A nuclear rotor with a frozen quasiparticle at spin 41/2: bounds from sums of squares

A rigid core with rotational constants a_k = 5, 3, 2 carries a fixed angular momentum j = (0, 0, 9/2). Its energy is Σ a_k (S_k − j_k)², less the constant 40.5. On the 42 states of S = 41/2, with [S_x, S_y] = iS_z,
H = 5 S_x² + 3 S_y² + 2 S_z² − 18 S_z.
Bound the lowest eigenvalue E.

Bounds are rounded outwards (lower ones down, upper ones up). Gaps and percentages come from the printed numbers, unless stated otherwise.

A coherent state along the unit vector n has ⟨S_x²⟩ = 410 n_x² + 10.25, so ⟨H⟩ = 2050 n_x² + 1230 n_y² + 820 n_z² − 369 n_z + 102.5. At n = (0, 0, 1), E ≤ 553.50. At the unrounded minimum the curvatures of ⟨H⟩/S are 58.00 and 138.0, so harmonic fluctuations would lower its 553.500 by (√138.0 − √58.00)²/4, to 549.233 (uncertified). With m the projection on the unrounded best n, the states m = 39/2 and 37/2 lie 98.0 and 192 above m = 41/2, and |⟨41/2|H|37/2⟩| ≈ 28.6. Mixing m ≥ 37/2 gives E ≤ 549.321, m ≥ 33/2 gives E ≤ 549.056, m ≥ 25/2 gives E ≤ 549.041 and m ≥ 9/2 gives E ≤ 549.040.

Berezin–Lieb. H is an integral over coherent-state projectors, which resolve the identity, of a function found by S_x → 21.5 n_x and S_x² → 21.5·22 n_x² − 10.75. So E is at least that function's minimum on the sphere. The function is 2365 n_x² + 1419 n_y² + 946 n_z² − 387 n_z − 107.5. Adding −752.07 (n² − 1) and completing squares, E ≥ −107.5 + 752.07 − 193.5²/193.93 ≥ 451.49.

Real squares. Adding −1.57 times the Casimir S_x² + S_y² + S_z² = 440.75 gives H − 691.9775 = 3.43 S_x² + 1.43 S_y² + 0.43 S_z² − 18 S_z. Completing each square, E ≥ 691.9775 − 9²/0.43 ≥ 503.60. Equality would need the sharp values S_x = 0, S_y = 0 and S_z ≈ 20.9, against ΔS_x ΔS_y ≥ |⟨S_z⟩|/2 ≈ 10.45.

Complex squares are positive too, and bring in the commutators:
A = 3.387 S_x + 2.1674 iS_y, A†A = 11.471769 S_x² + 4.69762276 S_y² − 7.3409838 S_z,
B = 0.387 S_z − 7.9163, B†B = 0.149769 S_z² − 6.1272162 S_z + 62.66780569.
With −1.613 times the Casimir,
H − 710.92975 = 3.387 S_x² + 1.387 S_y² + 0.387 S_z² − 18 S_z = A†A/3.387 + B†B/0.387 + r S_y² − 7.9163²/0.387,
where r = 1.387 − 2.1674²/3.387 ≈ 4.3×10⁻⁵ > 0. So E ≥ 710.92975 − 7.9163²/0.387 ≥ 548.997.

Diagonalization gives E ≤ 549.03999, which is about 4.46 below the best coherent state's 553.500. Gaps are shares of that 4.46. The ground state's unrounded moments give ⟨A†A/3.387⟩ ≈ 0.00049, ⟨B†B/0.387⟩ ≈ 0.041 and ⟨r S_y²⟩ ≈ 0.00069. The harmonic estimate is too high by 4.3%. The best sums of squares of polynomials of degree d in the spin give these bounds, beside the (uncertified) moments of their dual solutions. Each row has its own certificate, which isn't printed, so d = 1 can beat the rounded squares above.
d | operators | E ≥ | gap | ⟨S_x²⟩ | ⟨S_y²⟩ | ⟨S_z²⟩ | ⟨S_z⟩ | time
1 | 4 | 548.99813 | 0.94% | 6.54 | 15.98 | 418.23 | 20.45 | 20 ms
2 | 9 | 549.03998 | 0.00022% | 6.57 | 15.91 | 418.27 | 20.45 | 70 ms
exact | – | 549.03998 | – | 6.57 | 15.91 | 418.27 | 20.45 | –

For other spins, with the linear terms multiplied by S/20.5, the energy, that scale and each method's gap are below. The row S = 41/2 uses the figures above, and the others unrounded ones.
S | E ≤ | scale | Berezin–Lieb | real squares | d = 1 | d = 2
5 | 46.91 | 1.15 | 2204% | 956% | 2.8% | 0.014%
10 | 149.99 | 2.21 | 2196% | 998% | 1.8% | ≤0.01%
41/2 | 549.04 | 4.46 | 2187% | 1019% | 0.94% | 0.00022%
41 | 2041.15 | 8.85 | 2182% | 1029% | 0.49% | ≤0.01%
82 | 7854.36 | 17.6 | 2178% | 1033% | 0.25% | ≤0.01%